Rydberg blockade on a 30-site patch of the Lieb lattice, at detuning Δ = 0

30 atoms sit on a square grid of spacing 1 (dots are empty):
  .  1  .  .  .  .
  .  2  .  3  .  .
  .  4  5  6  7  8
  .  9  . 10  .  .
  . 11 12 13 14 15
  .  .  . 16  . 17
 18 19 20 21 22 23
  .  .  . 24  . 25
  .  .  . 26 27 28
  .  .  . 29  . 30
A radius of 1.6 blockades 54 pairs. No such pair may be doubly excited. In units of half the Rabi frequency, H = −Σ σˣᵢ − Δk on the allowed configurations, where k counts excited atoms and Δ = 0. Bound the lowest energy E₀.

Bounds, including those on Hψ/ψ, ⟨k⟩ and the cliques' levels, are rounded outwards (lower ones down, upper ones up). Widths come from the printed bounds.

Keeping the blockade only inside the cliques {1}, {2,4,5}, {3,6,7}, {8}, {9,11}, {10}, {12,13,16}, {14,15,17}, {18,19}, {20,21,24}, {22,23,25}, {26,29}, {27,28,30} enlarges the space, which can only lower the energy. Each clique is then a superatom whose drive grows as √size, with lowest level −√3 > −1.733, −√2 > −1.415 and −√1 = −1, so E₀ ≥ −7×1.733 − 3×1.415 − 3×1 = −19.376.

Off-diagonal elements are ≤ 0, so E₀ ≥ min Hψ/ψ for any ψ > 0 (Barta). The N(k) configurations with k excitations leave at most F(k) atoms free to be excited. Take ψ = 0.65ᵏ. Then Hψ/ψ (last column) is lowest for an excited set that leaves the most free:
k | N | F | −k/0.65 − 0.65F ≥
0 | 1 | 30 | −19.5
1 | 30 | 28 | −19.74
2 | 381 | 26 | −19.98
3 | 2702 | 24 | −20.22
4 | 11,893 | 21 | −19.81
5 | 34,149 | 19 | −20.05
6 | 65,410 | 17 | −20.29
7 | 83,961 | 14 | −19.87
8 | 71,490 | 12 | −20.11
9 | 39,328 | 9 | −19.7
10 | 13,311 | 7 | −19.94
11 | 2544 | 4 | −19.53
12 | 236 | 2 | −19.77
13 | 8 | 0 | −20
So this ψ gives E₀ ≥ −20.29. From above, ψ = 0.6ᵏ weights the rows by N×0.36ᵏ, mostly k = 1 (1.3%), k = 2 (6.0%), k = 3 (15.3%), k = 4 (24.2%), k = 5 (25.0%), k = 6 (17.2%), k = 7 (8.0%) and k = 8 (2.4%). The unrounded weights give ⟨k⟩ ≥ 4.642, so E₀ ≤ −(2/0.6)⟨k⟩ ≤ −15.47.

Now let ψ be any function of k. Barta gives E₀ ≥ −20.02 if every ratio r(k) = ψ(k+1)/ψ(k) has F(k)r(k) ≤ 20.02 − k/r(k−1). Rounding each down:
  r(0) = 20.02/30 → 0.6673
  r(1) = (20.02 − 1/0.6673)/28 → 0.6614
  r(2) = (20.02 − 2/0.6614)/26 → 0.6536
  r(3) = (20.02 − 3/0.6536)/24 → 0.6429
  r(4) = (20.02 − 4/0.6429)/21 → 0.657
  r(5) = (20.02 − 5/0.657)/19 → 0.6531
  r(6) = (20.02 − 6/0.6531)/17 → 0.6372
  r(7) = (20.02 − 7/0.6372)/14 → 0.6453
  r(8) = (20.02 − 8/0.6453)/12 → 0.6352
  r(9) = (20.02 − 9/0.6352)/9 → 0.6501
  r(10) = (20.02 − 10/0.6501)/7 → 0.6625
  r(11) = (20.02 − 11/0.6625)/4 → 0.854
  r(12) = (20.02 − 12/0.854)/2 → 2.9842
and finally 20.02 − 13/2.9842 ≈ 16 ≥ 0. This is a tridiagonal eigenproblem with squared off-diagonals (k+1)F(k) = 30, 56, 78, 96, 105, 114, 119, 112, 108, 90, 77, 48, 26. Rayleigh's upper bound replaces F(k) by its mean (k+1)N(k+1)/N(k), giving 30, 2²×381/30 ≈ 50.8, 3²×2702/381 ≈ 63.8, 4²×11893/2702 ≈ 70.4, 5²×34149/11893 ≈ 71.8, 6²×65410/34149 ≈ 69.0, 7²×83961/65410 ≈ 62.9, 8²×71490/83961 ≈ 54.5, 9²×39328/71490 ≈ 44.6, 10²×13311/39328 ≈ 33.8, 11²×2544/13311 ≈ 23.1, 12²×236/2544 ≈ 13.4, 13²×8/236 ≈ 5.73.

Barta's and Rayleigh's bounds, each optimized separately, with parameters counted after symmetry and widths relative to the 16.069 that driving provably gains:
  ψ(k), from the two tridiagonal eigenvalues (13 parameters): [−20.0125, −15.4978], 28%
  a factor per excited atom (30 parameters, 2 s): [−18.3627, −16.0150], 15%
  × a function of k (42 parameters, 12 s): [−17.8591, −16.0196], 11%
  × a factor per free atom (65 parameters, 47 s): [−16.3472, −16.0656], 1.8%
  eigenvector (all 325,444 configurations, 2 s): [−16.0691, −16.0690]

Eigenvectors also give E₀ ≥ −14.8528 at Δ = −0.25 and −17.4347 at 0.25. By concavity in Δ, the ground state's ⟨k⟩ lies between 4(16.069 − 14.8528) = 4.8648 and 4(17.4347 − 16.069) = 5.4628.